Freezing one spin at a time: a lower bound for a C₁₄H₁₄ dianion with one hexagon in the Hubbard model

The neutral parent is C₁₄H₁₄, with the SMILES C=CC=C1C(C=C)=CC(=C)C=C1C=C. Its 14 carbons, numbered in that order, have one π orbital each, and the 14 bonds are 1–2–…–7, 8–9–10, 11–12–13–14, 4–12, 5–8 and 9–11. The Hamiltonian is H = −t Σ hᵢⱼ + U Σ nᵢ↑nᵢ↓, where hᵢⱼ = Σσ (c†ᵢσ cⱼσ + h.c.) hops along a bond. Here t = 1 and U = 6, so energies are in units of t.

We bound E₀, the lowest energy of this finite lattice model with 16 π electrons, from below using only 14×14 matrices.

Bounds are rounded outwards (lower ones down, upper ones up), unless marked “about”. Gaps and percentages come from the printed numbers.

The Hückel levels are ±2.363, ±1.673, ±1.618, ±1.365, ±0.839, ±0.618 and ±0.221, so 16 free electrons close a shell below a gap of 0.397. Minimizing the one-body part and the interaction separately gives about −4.95. From above, the best determinant found, with Sᶻ = 1, gives 5.606 and a matrix-product state of bond dimension 200 gives E₀ ≤ 3.489, a correlation energy of 2.117.

Every multiplet has a state with eight electrons of each spin. Write H = H↑ + H↓, where H↑ has the up spins' one-body terms and half of the interaction. The down electrons don't move in H↑ (a Falicov–Kimball model), so its minimum is found by freezing them on eight atoms, raising those by 3, and filling the lowest eight levels. H↓ has the same minimum. There are 3,003 patterns, in 1,579 symmetry classes, and all were bounded in interval arithmetic in 0.2 s. These are the lowest eight and the highest two. A bond is cut if just one of its ends holds a frozen electron.

frozen on | equivalent patterns | bonds cut | moving electrons there | energy ≥
{2, 4, 5, 6, 8, 9, 11, 13} | 2 | 9 | 2.48 | 0.8401
{2, 4, 5, 6, 8, 9, 12, 13} | 2 | 8 | 2.47 | 0.8475
{2, 4, 5, 6, 8, 11, 12, 13} | 1 | 7 | 2.44 | 0.8581
{2, 4, 5, 6, 7, 9, 12, 13} | 2 | 9 | 2.49 | 0.8819
{2, 4, 5, 7, 8, 9, 12, 13} | 2 | 9 | 2.49 | 0.9203
{2, 4, 5, 6, 7, 9, 12, 14} | 2 | 10 | 2.54 | 0.9609
{2, 4, 5, 7, 9, 11, 12, 13} | 2 | 9 | 2.51 | 0.9620
{2, 5, 6, 7, 9, 12, 13, 14} | 1 | 9 | 2.52 | 0.9717
{1, 3, 6, 7, 8, 10, 11, 14} | 2 | 10 | 2.68 | 2.3448
{1, 2, 6, 7, 9, 10, 13, 14} | 1 | 5 | 2.64 | 2.5076

With {2, 4, 5, 6, 8, 9, 11, 13} frozen, the filled levels are −1.034, −0.620, −0.362, −0.332, −0.208, −0.057, 1.369 and 2.084, and the next is 3.139. Before rounding, the filled levels add up to the table's first energy, so E₀ ≥ 2×0.8401 = 1.6802. That closes 79% of the distance from −4.95 to the upper bound and leaves 85% of the correlation energy.

Nothing yet makes the frozen and the moving electrons share one density, as the two spins do at Sᶻ = 0 in any multiplet. Adding Σ wᵢ(nᵢ↑ − nᵢ↓) to H↑ and subtracting it from H↓ leaves H unchanged, and keeps the halves mirror images. A moving electron now pays wᵢ and a frozen one −wᵢ. The table gives mean densities per spin and atom for the pattern above, each rounded on its own, and tuned values of w, with w₁ = 0.

equivalent atoms | frozen | moving | trial state | w
1 | 0 | 0.93 | 0.53 | 0
2 | 1 | 0.14 | 0.54 | −0.11
3 | 0 | 0.89 | 0.59 | −0.08
4 | 1 | 0.27 | 0.59 | −0.14
5, 12 | 1/2 | 0.69 | 0.62 | −0.17
6, 13 | 1 | 0.18 | 0.56 | −0.1
7, 14 | 0 | 0.93 | 0.54 | 0
8, 11 | 1 | 0.36 | 0.59 | −0.07
9 | 1 | 0.48 | 0.58 | −0.18
10 | 0 | 0.97 | 0.54 | 0.03

lowest patterns now | bonds cut | filled levels' sum ≥ | Σw over the pattern | energy ≥
{1, 4, 6, 7, 8, 9, 11, 14} | 9 | 0.6956 | −0.56 | 1.2556
{2, 4, 6, 7, 8, 9, 11, 14} | 10 | 0.5857 | −0.67 | 1.2557
{2, 4, 5, 7, 8, 9, 11, 14} | 9 | 0.5172 | −0.74 | 1.2572
{1, 4, 6, 7, 8, 11, 13, 14} | 10 | 0.7775 | −0.48 | 1.2575
{2, 4, 7, 8, 9, 11, 12, 13} | 8 | 0.4186 | −0.84 | 1.2586
{2, 3, 4, 6, 7, 8, 11, 14} | 9 | 0.6887 | −0.57 | 1.2587

So E₀ ≥ 2×1.2556 = 2.5112, and the gap shrinks by 46%, to 46% of the correlation energy. For other U and electron numbers N the same steps give:

U | N | a lowest pattern at w = 0 | bonds cut | E₀ ≥ | with tuned w | E₀ ≤ (determinant)
−4 | 16 | {1, 3, 4, 6, 8, 10, 11, 13} | 13 | −40.867 | −40.625 | −38.139
0.5 | 16 | {2, 4, 5, 6, 7, 9, 12, 13} | 9 | −14.931 | −14.713 | −14.621
2 | 16 | {2, 4, 5, 6, 7, 9, 12, 13} | 9 | −9.519 | −8.927 | −7.692
4 | 16 | {2, 4, 5, 6, 8, 9, 11, 13} | 9 | −3.535 | −2.756 | −0.147
8 | 16 | {2, 4, 5, 6, 8, 11, 12, 13} | 7 | 6.432 | 7.228 | 10.517
16 | 16 | {2, 4, 5, 6, 8, 11, 12, 13} | 7 | 23.703 | 24.385 | 27.565
6 | 14 | {2, 4, 6, 8, 10, 11, 13} | 14 | −7.276 | −7.276 | −4.505
6 | 18 | {2, 3, 4, 5, 6, 8, 9, 11, 12} | 4 | 11.570 | 12.690 | 16.072